Critical couplings of the tail 1/r⁵ + 1/r¹⁰ outside a hard core in two dimensions, from Birman–Schwinger traces

In the continuum in two dimensions, H = −∇² − g v(r) (ħ = 1, mass ½), with v(r) = 1/r⁵ + 1/r¹⁰ outside a hard core at r = 1, where the wavefunction vanishes. Bound states with |m| = 1 appear at couplings g₁ < g₂ < …. Bound the first two from the sums Tₙ = Σⱼ gⱼ⁻ⁿ, then repeat for |m| = 2 and for |m| = 3.

Bounds are rounded outwards (lower ones down, upper ones up). Percentages come from the printed numbers.

At zero energy the decaying radial function is f/r, with f″ − f′/r = −g v f and f(∞) = 1. It fits the core when the Jost function D(g) = f(1) vanishes. In f = Σ(−g)ⁿfₙ, with f₀ = 1, the step from v fₙ to fₙ₊₁ turns r^(−p) into r^(2−p)/((p − 2)p). With D = Σ(−g)ⁿdₙ:

v f₀ = 1/r⁵ + 1/r¹⁰
f₁ = 1/(15r³) + 1/(80r⁸)
d₁ = 1/15 + 1/80 = 19/240 ≈ 0.07916667
v f₁ = 1/(15r⁸) + 19/(240r¹³) + 1/(80r¹⁸)
f₂ = 1/(720r⁶) + 19/(34320r¹¹) + 1/(23040r¹⁶)
d₂ = 1/720 + 19/34320 + 1/23040 = 727/366080 ≈ 0.001985905
d₃ ≈ 0.00002426690, d₄ ≈ 1.751106×10⁻⁷, d₅ ≈ 8.334256×10⁻¹⁰, d₆ ≈ 2.811563×10⁻¹²

Decimals are shown rounded, and later steps use unrounded values. D is the determinant Π(1 − g/gⱼ) of a positive kernel, so T₁ = d₁, T₂ = d₁T₁ − 2d₂, and so on by Newton's identities:

T₂ = 361/57600 − 727/183040 = 4727/2059200 ≈ 0.002295552
T₃ = 89813/494208000 − 13813/87859200 + 1531253/21033492480 = 177679/1825824000 ≈ 0.00009731442
T₄ ≈ 7.704058×10⁻⁶ − 4.558747×10⁻⁶ + 1.921130×10⁻⁶ − 7.004423×10⁻⁷ ≈ 4.365999×10⁻⁶
T₅ ≈ 1.983945×10⁻⁷, T₆ ≈ 9.044430×10⁻⁹

Positivity means Tₙ^(−1/n) < g₁ < Tₙ₋₁/Tₙ. By Bonferroni's inequalities, the first zero of D cut off at order n is a lower bound for odd n and an upper one for even n. A validated node count gives 21.909637 < g₁ < 21.909638, and brackets give each printed bound's relative error, from the middle of that interval.

n | Tₙ^(−1/n) | Tₙ₋₁/Tₙ | zero at order n
1 | 12.6 (42%) | none | 12.6 (42%)
2 | 20.8 (5.1%) | 34.5 (57%) | none
3 | 21.74 (0.77%) | 23.6 (7.7%) | 20.5 (6.4%)
4 | 21.876 (0.15%) | 22.29 (1.7%) | 22.11 (0.91%)
5 | 21.9025 (0.033%) | 22.007 (0.44%) | 21.895 (0.067%)
6 | 21.9080 (0.0075%) | 21.936 (0.12%) | 21.91044 (0.0037%)

Four traces also define a 2×2 Ritz problem, (T₁ − gT₂)(T₃ − gT₄) = (T₂ − gT₃)², or g² − 221.3577g + 4408.097 = 0. Its roots G₁ ≈ 22.1254 and G₂ ≈ 199.23 give g₁ ≤ 22.13, 1.7 times closer than T₃/T₄, and g₂ ≤ 200. Taking G₂⁻⁴ ≈ 6.35×10⁻¹⁰ out of T₄ raises that trace's bound from 21.87656 to g₁ ≥ 21.87735, which removes 2.4% of its error. Taking G₁⁻² ≈ 0.00204276 out of T₂ gives g₂ ≥ 62.8, which is 21% below the node count's g₂ ≈ 79.477.

For |m| = 2, the divisor is (p − 2)(p + 2):
v f₀ = 1/r⁵ + 1/r¹⁰
f₁ = 1/(21r³) + 1/(96r⁸)
d₁ = 1/21 + 1/96 = 13/224 ≈ 0.05803571
v f₁ = 1/(21r⁸) + 13/(224r¹³) + 1/(96r¹⁸)
f₂ = 1/(1260r⁶) + 13/(36960r¹¹) + 1/(30720r¹⁶)
d₂ = 1/1260 + 13/36960 + 1/30720 = 8359/7096320 ≈ 0.001177934
d₃ ≈ 0.00001225632, d₄ ≈ 7.769641×10⁻⁸
T₂ = 169/50176 − 8359/3548160 = 12571/12418560 ≈ 0.001012275
T₃ = 163423/2781757440 − 108667/1589575680 + 996112709/27091138314240 ≈ 0.00002715479
T₄ ≈ 1.575948×10⁻⁶ − 1.192394×10⁻⁶ + 7.113041×10⁻⁷ − 3.107856×10⁻⁷ ≈ 7.840725×10⁻⁷
Then g² − 319.9203g + 9788.757 = 0, so 33.607 ≤ g₁ ≤ 34.27 and, from T₂, 78 ≤ g₂ ≤ 286.

For |m| = 3, the divisor is (p − 2)(p + 4):
v f₀ = 1/r⁵ + 1/r¹⁰
f₁ = 1/(27r³) + 1/(112r⁸)
d₁ = 1/27 + 1/112 = 139/3024 ≈ 0.04596561
v f₁ = 1/(27r⁸) + 139/(3024r¹³) + 1/(112r¹⁸)
f₂ = 1/(1944r⁶) + 139/(565488r¹¹) + 1/(39424r¹⁶)
d₂ = 1/1944 + 139/565488 + 1/39424 = 18277/23265792 ≈ 0.0007855739
d₃ ≈ 7.131541×10⁻⁶, d₄ ≈ 4.037330×10⁻⁸
T₂ = 19321/9144576 − 18277/11632896 = 231577/427508928 ≈ 0.0005416893
T₃ ≈ 0.00002489908 − 0.00003610938 + 0.00002139462 ≈ 0.00001018432
T₄ ≈ 4.6812825×10⁻⁷ − 4.2553698×10⁻⁷ + 3.2780562×10⁻⁷ − 1.6149320×10⁻⁷ ≈ 2.089037×10⁻⁷
Then g² − 432.7742g + 18505.27 = 0, so 46.77 ≤ g₁ ≤ 48.2 and, from T₂, 95 ≤ g₂ ≤ 385.

In these two cases node counts give g₁ ≈ 33.705 and 46.994, and g₂ ≈ 103.66 and 129.55, so g₂/g₁ goes from 3.63 to 3.08 and 2.76. Bargmann's 1/T₁ now falls short of g₁ by 49% and 54%, and T₂^(−1/2) by 6.7% and 8.6%. Since 48.2 < 62.8, the first |m| = 3 level binds before the second |m| = 1 level.